Anticommutation bounds for the Γ model on an 8-site fragment of the triangular lattice

With Pauli matrices X, Y, Z on 8 sites, H is the sum of
YᵢZⱼ + ZᵢYⱼ on i–j = 2–3, 5–7
XᵢZⱼ + ZᵢXⱼ on i–j = 1–3, 4–6, 7–8
XᵢYⱼ + YᵢXⱼ on i–j = 2–4, 3–5, 6–7
Bound its lowest eigenvalue E₀.

Bounds, including those on the stars' eigenvalues, are rounded outwards (lower ones down, upper ones up). Percentages come from the printed bounds.

The 16 terms alone give E₀ ≥ −16×1 = −16. If strings P anticommute in pairs, (Σ cP)² = Σ c². Split H into such groups, and add up their minima:
  Y₂Z₃ + Z₁X₃ + Y₃X₅ ≥ −√3
  Z₂Y₃ + X₁Z₃ + X₃Y₅ ≥ −√3
  Y₅Z₇ + X₇Z₈ + X₆Y₇ ≥ −√3
  Z₅Y₇ + Z₇X₈ + Y₆X₇ ≥ −√3
  X₄Z₆ + X₂Y₄ ≥ −√2
  Z₄X₆ + Y₂X₄ ≥ −√2
So E₀ ≥ −4×√3 − 2×√2 ≥ −9.757.

Or split H into stars, each with half of each of one site's bonds. Their lowest eigenvalues are at least −1 for {1,8}, −1.367 for {2,4,5,6} and −1.708 for {3,7}, so E₀ ≥ −10.884.

From above, take a stabilizer state with X₇Z₈ = X₂Y₄ = Y₂X₄ = X₃Y₅ = Y₃X₅ = Y₆X₇ = −1. The other 10 terms average 0, as each anticommutes with one of these (Y₂Z₃ with X₂Y₄, Z₂Y₃ with X₂Y₄, Y₅Z₇ with X₇Z₈, Z₅Y₇ with X₇Z₈, X₁Z₃ with X₃Y₅, Z₁X₃ with Y₃X₅, X₄Z₆ with X₂Y₄, Z₄X₆ with X₂Y₄, …). So E₀ ≤ −6×1 = −6.

Diagonalization certifies −9.00268 ≤ E₀ ≤ −9.00267. Relative to that upper bound, the groups are 8.4% off, the stars 21% and the stabilizer state 33%. A moment bound minimizes ⟨H⟩ requiring only ⟨O†O⟩ ≥ 0, for O in the span of 1 and:
  the 24 single Paulis (252 moments after symmetry): no gain over −16
  the 16 terms, knowing only which anticommute (Lovász): E₀ ≥ −9.757, 8.4% off
  the terms, with their true products (106 moments): E₀ ≥ −9.757, 8.4% off
  + all strings on a site or bond (1710 moments, 2 s): E₀ ≥ −9.376, 4.1% off
  + products of touching terms (2547 moments, 5 s): E₀ ≥ −9.179, 2.0% off
  + products of any two terms (4234 moments, 18 s): E₀ ≥ −9.074, 0.79% off

Uncertified means of each type of term:
term | Lovász | last relaxation | a ground state
YZ | −0.577 | −0.549 | −0.526
ZY | −0.577 | −0.423 | −0.398
XZ | −0.620 | −0.661 | −0.657
ZX | −0.620 | −0.656 | −0.676
XY | −0.620 | −0.521 | −0.515
YX | −0.620 | −0.538 | −0.537